A bulk exciton with Rashba coupling in both bands

In effective atomic units, H = ½p² + 0.25(σ_xp_y − σ_yp_x) + 0.2(τ_xp_y − τ_yp_x) − 1/r describes the relative motion at zero total momentum, with Pauli matrices σ and τ for the two carriers and no exchange. Enclose E, the lowest level with J_z = L_z + (σ_z + τ_z)/2 = 1 and even parity in z, in the 3D continuum.

Bounds are rounded outwards (lower ones down, upper ones up). Gaps and percentages come from the printed numbers.

Without the attraction, H₀ has the lowest band ½p² − √((0.45p_y)² + (0.45p_x)²). Its minimum is at |p| = 0.45, where the energy is E₀ = −0.45²/2 = −0.10125.

Absorbing the coupling into a matrix gauge field costs at most (0.2025 + 0.2025)/2, so the diamagnetic inequality gives E ≥ −0.5 − 0.2025 = −0.7025. Giving 0.34p² to the attraction puts its lowest level in this sector, n = 1, at −0.5/0.68. Then the band of H₀ − 0.34p² starts at −0.45²/0.64 = −81/256. Together, E ≥ −1.0518. From above, the trial function e^(−λr) with nℓ, m, spin = 1s, 0, ↑↑ has ⟨H⟩ = 0.5λ² − λ, and λ = 1 gives E ≤ −0.5.

To prove E ≥ ε, show that H − ε has no negative eigenvalue. For a share t of the kinetic energy, write H − ε = [t(p² + λ²)/2 − 1/r] + W. The bracket is diagonal in the Sturmians, which are Coulomb functions with the common exponent λ and ⟨1/r⟩ = 1. Its entries are tλn − 1, with n = radial nodes + ℓ + 1, so only the first few are negative. If W ≥ 0, then W ≥ WP(PWP)⁻¹PW for any projector P (Aronszajn), and with P on a few Sturmians that leaves a finite matrix. For one function φ, with w = ⟨s, Wφ⟩ on each Sturmian s, the determinant changes sign, so that one negative eigenvalue is lifted, if ⟨φ, Wφ⟩ + Σw²/(tλn − 1) < 0. Sturmians left out of a table have w = 0.

Take t = 0.59, λ = 1.2 and ε = −0.673. Then the band of H₀ − 0.295p² starts at −0.45²/0.82 = −81/328. That is at least ε + tλ²/2 = −0.2482, so W ≥ 0. For the single Sturmian φ with nℓ, m, spin = 1s, 0, ↑↑,
  Wφ = [0.492/r − 0.047 + 0.25(σ_xp_y − σ_yp_x) + 0.2(τ_xp_y − τ_yp_x)]φ.
The table has each operator's element between s and φ at λ = 1. By scaling, w is their sum with the weights −0.047/1.2 ≈ −0.039167, 0.25 and 0.2, plus 0.492 for s = φ.
s (nℓ, m, spin) | overlap | σ_xp_y − σ_yp_x | τ_xp_y − τ_yp_x | w | tλn − 1 | w²/(tλn − 1)
1s, 0, ↑↑ | 1 | 0 | 0 | 0.45283 | −0.292 | −0.70224
2s, 0, ↑↑ | −√2/2 | 0 | 0 | 0.027695 | 0.416 | 0.00184
2p, 1, ↑↓ | 0 | 0 | −1 | −0.20000 | 0.416 | 0.096154
2p, 1, ↓↑ | 0 | −1 | 0 | −0.25000 | 0.416 | 0.15024
The last column and ⟨φ, Wφ⟩ = 0.45283 add up to −0.0012 < 0. That lifts the bracket's only negative entry, so E ≥ −0.673.

A mixture φ = Σ c·s does better, at t = 0.59, λ = 1.1 and ε = −0.615. Then the band of H₀ − 0.295p² starts at −0.45²/0.82 = −81/328. That covers ε + tλ²/2 = −0.25805. With ⟨X⟩ for ⟨s, Xφ⟩ at λ = 1.1,
  w = ⟨s, Wφ⟩ = 0.451·n·c + 0.01⟨1⟩ + 0.25⟨σ_xp_y − σ_yp_x⟩ + 0.2⟨τ_xp_y − τ_yp_x⟩.
s (nℓ, m, spin) | c | ⟨1⟩ | ⟨σ_xp_y − σ_yp_x⟩ | ⟨τ_xp_y − τ_yp_x⟩ | w | tλn − 1 | w²/(tλn − 1)
1s, 0, ↑↑ | 20 | 18.182 | −5.0000 | −4.0000 | 7.1518 | −0.351 | −145.72
2s, 0, ↑↑ | 0 | −12.856 | 0 | 0 | −0.12856 | 0.298 | 0.0555
2p, 1, ↑↓ | 4 | 7.2727 | −4.0000 | −20.816 | −1.4825 | 0.298 | 7.3752
2p, 1, ↓↑ | 5 | 9.09091 | −20.8165 | −4.00000 | −1.4032 | 0.298 | 6.6073
3s, 0, ↑↑ | 0 | 0 | 2.8868 | 2.3094 | 1.1836 | 0.947 | 1.4793
3p, 1, ↑↓ | 0 | −3.6364 | 0 | 0 | −0.036364 | 0.947 | 0.00140
3p, 1, ↓↑ | 0 | −4.5455 | 0 | 0 | −0.045455 | 0.947 | 0.00218
3d, 2, ↓↓ | 2 | 5.4545 | −8.0000 | −10.000 | −1.2395 | 0.947 | 1.6223
3d, 0, ↑↑ | 1 | 2.7273 | −4.0825 | −3.2660 | −0.29355 | 0.947 | 0.0910
4p, 1, ↑↓ | 0 | 0 | 1.2649 | 0.25820 | 0.36787 | 1.596 | 0.0848
4p, 1, ↓↑ | 0 | 0 | 0.25820 | 1.2649 | 0.31753 | 1.596 | 0.0632
4d, 2, ↓↓ | 0 | −2.2268 | 0 | 0 | −0.022268 | 1.596 | 3.11e-4
4d, 0, ↑↑ | 0 | −1.1134 | 0 | 0 | −0.011134 | 1.596 | 7.77e-5
4f, 1, ↑↓ | 0 | 0 | −1.5492 | −1.8974 | −0.76678 | 1.596 | 0.368
4f, 1, ↓↑ | 0 | 0 | −1.8974 | −1.5492 | −0.78419 | 1.596 | 0.385
Here Σ cw = 127.3 and the last column sums to −127.6. Their total is negative, so E ≥ −0.615.

Now P takes all Sturmians with n ≤ N. The upper bound is Rayleigh–Ritz's in the same shells, with its own λ, and both are checked in interval arithmetic.
N | functions | λ | t | lower | upper | gap/binding | seconds, given λ
1 | 1 | 1.2 | 0.59 | −0.673 | −0.50 | 0.34 | 0.008
2 | 4 | 1.1 | 0.6 | −0.6162 | −0.591 | 0.050 | 0.008
3 | 9 | 1.1 | 0.59 | −0.61007 | −0.60865 | 0.0028 | 0.008
5 | 25 | 1.1 | 0.59 | −0.6096406 | −0.6096337 | 1.4e-5 | 0.009
7 | 49 | 1.1 | 0.59 | −0.609638781 | −0.609638755 | 5.1e-8 | 0.01
The binding energy obeys 0.508388755 ≤ E₀ − E ≤ 0.508388781, and relative gaps use its lower end. The earlier lower bounds fall short of the best upper one by 18% (diamagnetic inequality), 87% (shared kinetic energy), 12% (one-function projection) and 1.1% (mixture).

Perturbation theory from −1/2 adds −0.1025 (ℓ = 1) at second order. Its total, −0.60250, is above the best upper bound by 1.4% of the binding energy.

Keeping only the lowest angular momenta, at N = 5 and the same λ, with t searched afresh:
max ℓ | its weight in ψ at N = 7 (uncertified) | lower | upper
0 | 0.8043 | −0.672 | −0.50
1 | 0.1707 | −0.6155 | −0.592
2 | 0.0242 | −0.60995 | −0.60903
3 | 7.5e-4 | −0.609659 | −0.609583

The best Ritz function's moments (uncertified), with the first trial's in brackets, are ⟨1/r⟩ ≈ 0.990 (1.00), ⟨r⟩ ≈ 1.52 (1.50), ⟨σ_xp_y − σ_yp_x⟩ ≈ −0.534 (0), ⟨τ_xp_y − τ_yp_x⟩ ≈ −0.479 (0), ⟨σ_z⟩ ≈ 0.762 (1.00) and ⟨σ·τ⟩ ≈ 0.996 (1.00).

Other levels, bounded the same way:
sector | level | lower | upper | level − E ≥ | ≤
J_z = 0, even mirror parity, even in z | 1 | −0.67702 | −0.67701 | −0.06739 | −0.06737
J_z = 0, odd mirror parity, even in z | 1 | −0.50250 | −0.50249 | 0.10713 | 0.10715
J_z = 2, even in z | 1 | −0.29400 | −0.29399 | 0.31563 | 0.31565

Varying a factor on the coupling:
factor | E₀ | binding at least | at most
0.3 | −0.009113 | 0.50018 | 0.50019
0.7 | −0.04961 | 0.50259 | 0.50260
1 | −0.10125 | 0.50838 | 0.50839
1.4 | −0.1985 | 0.52340 | 0.52341